Rydberg blockade on a 24-site patch of the square lattice, at detuning Δ = 2

24 atoms sit on a square grid of spacing 1 (dots are empty):
  1  .  .  .  .  .  .  2
  3  4  5  6  7  8  9 10
 11 12  .  .  .  . 13 14
 15 16 17 18 19 20 21 22
 23  .  .  .  .  .  . 24
A radius of 1.2 blockades 28 pairs. No such pair may be doubly excited. In units of half the Rabi frequency, H = −Σ σˣᵢ − Δk on the allowed configurations, where k counts excited atoms and Δ = 2. Bound the lowest energy E₀.

Bounds, including those on Hψ/ψ, ⟨k⟩ and the cliques' levels, are rounded outwards (lower ones down, upper ones up). Widths come from the printed bounds.

Keeping the blockade only inside the cliques {1,3}, {2,10}, {4,5}, {6,7}, {8,9}, {11,12}, {13,14}, {15,23}, {16,17}, {18,19}, {20,21}, {22,24} enlarges the space, which can only lower the energy. Each clique is then a superatom whose drive grows as √size, with lowest level −(2 + √(4 + 4×2))/2 > −2.733, so E₀ ≥ −12×2.733 = −32.796.

Off-diagonal elements are ≤ 0, so E₀ ≥ min Hψ/ψ for any ψ > 0 (Barta). The N(k) configurations with k excitations leave at most F(k) atoms free to be excited. Take ψ = 1.36ᵏ. Then Hψ/ψ (last column) is lowest for an excited set that leaves the most free:
k | N | such a set | its free atoms | F | −k/1.36 − 2k − 1.36F ≥
0 | 1 | {} | {1…24} | 24 | −32.64
1 | 24 | {1} | {2,4…24} | 22 | −32.66
2 | 248 | {1,2} | {4…9,11…24} | 20 | −32.68
3 | 1452 | {1,2,23} | {4…9,11,12,13,14,16…22,24} | 18 | −32.69
4 | 5338 | {1,2,11,23} | {4…9,13,14,16…22,24} | 16 | −32.71
5 | 12,912 | {1,2,4,11,23} | {6,7,8,9,13,14,16…22,24} | 14 | −32.72
6 | 20,948 | {1,2,4,6,11,23} | {8,9,13,14,16…22,24} | 12 | −32.74
7 | 22,814 | {1,2,4,6,8,11,23} | {13,14,16…22,24} | 10 | −32.75
8 | 16,423 | {1,2,4,6,8,11,16,23} | {13,14,18…22,24} | 8 | −32.77
9 | 7552 | {1,2,4,6,8,11,14,23,24} | {16…21} | 6 | −32.78
10 | 2094 | {1,2,4,6,8,11,14,16,23,24} | {18,19,20,21} | 4 | −32.8
11 | 322 | {1,2,4,6,8,11,13,16,18,20,23} | {22,24} | 2 | −32.81
12 | 24 | {1,2,4,6,8,11,13,16,18,20,22,23} | {} | 0 | −32.83
So this ψ gives E₀ ≥ −32.83. From above, ψ = 2.3ᵏ weights the rows by N×5.29ᵏ, mostly k = 7 (2.3%), k = 8 (8.8%), k = 9 (21.4%), k = 10 (31.4%), k = 11 (25.5%) and k = 12 (10.1%). The unrounded weights give ⟨k⟩ ≥ 9.978, so E₀ ≤ −(2 + 2/2.3)⟨k⟩ ≤ −28.63.

Now let ψ be any function of k. Barta gives E₀ ≥ −32.79 if every ratio r(k) = ψ(k+1)/ψ(k) has F(k)r(k) ≤ 32.79 − 2k − k/r(k−1). Rounding each down:
  r(0) = 32.79/24 → 1.366
  r(1) = (32.79 − 2 − 1/1.366)/22 → 1.366
  r(2) = (32.79 − 4 − 2/1.366)/20 → 1.366
  r(3) = (32.79 − 6 − 3/1.366)/18 → 1.366
  r(4) = (32.79 − 8 − 4/1.366)/16 → 1.366
  r(5) = (32.79 − 10 − 5/1.366)/14 → 1.366
  r(6) = (32.79 − 12 − 6/1.366)/12 → 1.366
  r(7) = (32.79 − 14 − 7/1.366)/10 → 1.366
  r(8) = (32.79 − 16 − 8/1.366)/8 → 1.366
  r(9) = (32.79 − 18 − 9/1.366)/6 → 1.366
  r(10) = (32.79 − 20 − 10/1.366)/4 → 1.367
  r(11) = (32.79 − 22 − 11/1.367)/2 → 1.371
and finally 32.79 − 24 − 12/1.371 ≈ 0.037 ≥ 0. This is a tridiagonal eigenproblem with squared off-diagonals (k+1)F(k) = 24, 44, 60, 72, 80, 84, 84, 80, 72, 60, 44, 24. Rayleigh's upper bound replaces F(k) by its mean (k+1)N(k+1)/N(k), giving 24, 2²×248/24 ≈ 41.3, 3²×1452/248 ≈ 52.7, 4²×5338/1452 ≈ 58.8, 5²×12912/5338 ≈ 60.5, 6²×20948/12912 ≈ 58.4, 7²×22814/20948 ≈ 53.4, 8²×16423/22814 ≈ 46.1, 9²×7552/16423 ≈ 37.2, 10²×2094/7552 ≈ 27.7, 11²×322/2094 ≈ 18.6, 12²×24/322 ≈ 10.7.

Barta's and Rayleigh's bounds, each optimized separately, with parameters counted after symmetry and widths relative to the 6.1231 that driving provably gains below −24:
  ψ(k), from the two tridiagonal eigenvalues (12 parameters): [−32.7847, −28.6899], 67%
  a factor per excited atom (7 parameters, 0.6 s): [−32.7847, −30.0127], 45%
  × a function of k (18 parameters, 2 s): [−32.3143, −30.0137], 38%
  × a factor per free atom (24 parameters, 3 s): [−30.8226, −30.1022], 12%
  × pair factors at distance 2 in the blockade graph (32 parameters, 5 s): [−30.6201, −30.1027], 8.4%
  eigenvector (all 90,152 configurations, 1 s): [−30.1232, −30.1231]

Elsewhere ψ(k) gives [−5.40, −5.11] at Δ = −4, [−16.98, −14.20] at Δ = 0 and [−241.20, −240.53] at Δ = 20. For large Δ the ends approach −12Δ − 24/Δ and −12Δ − 10.7/Δ.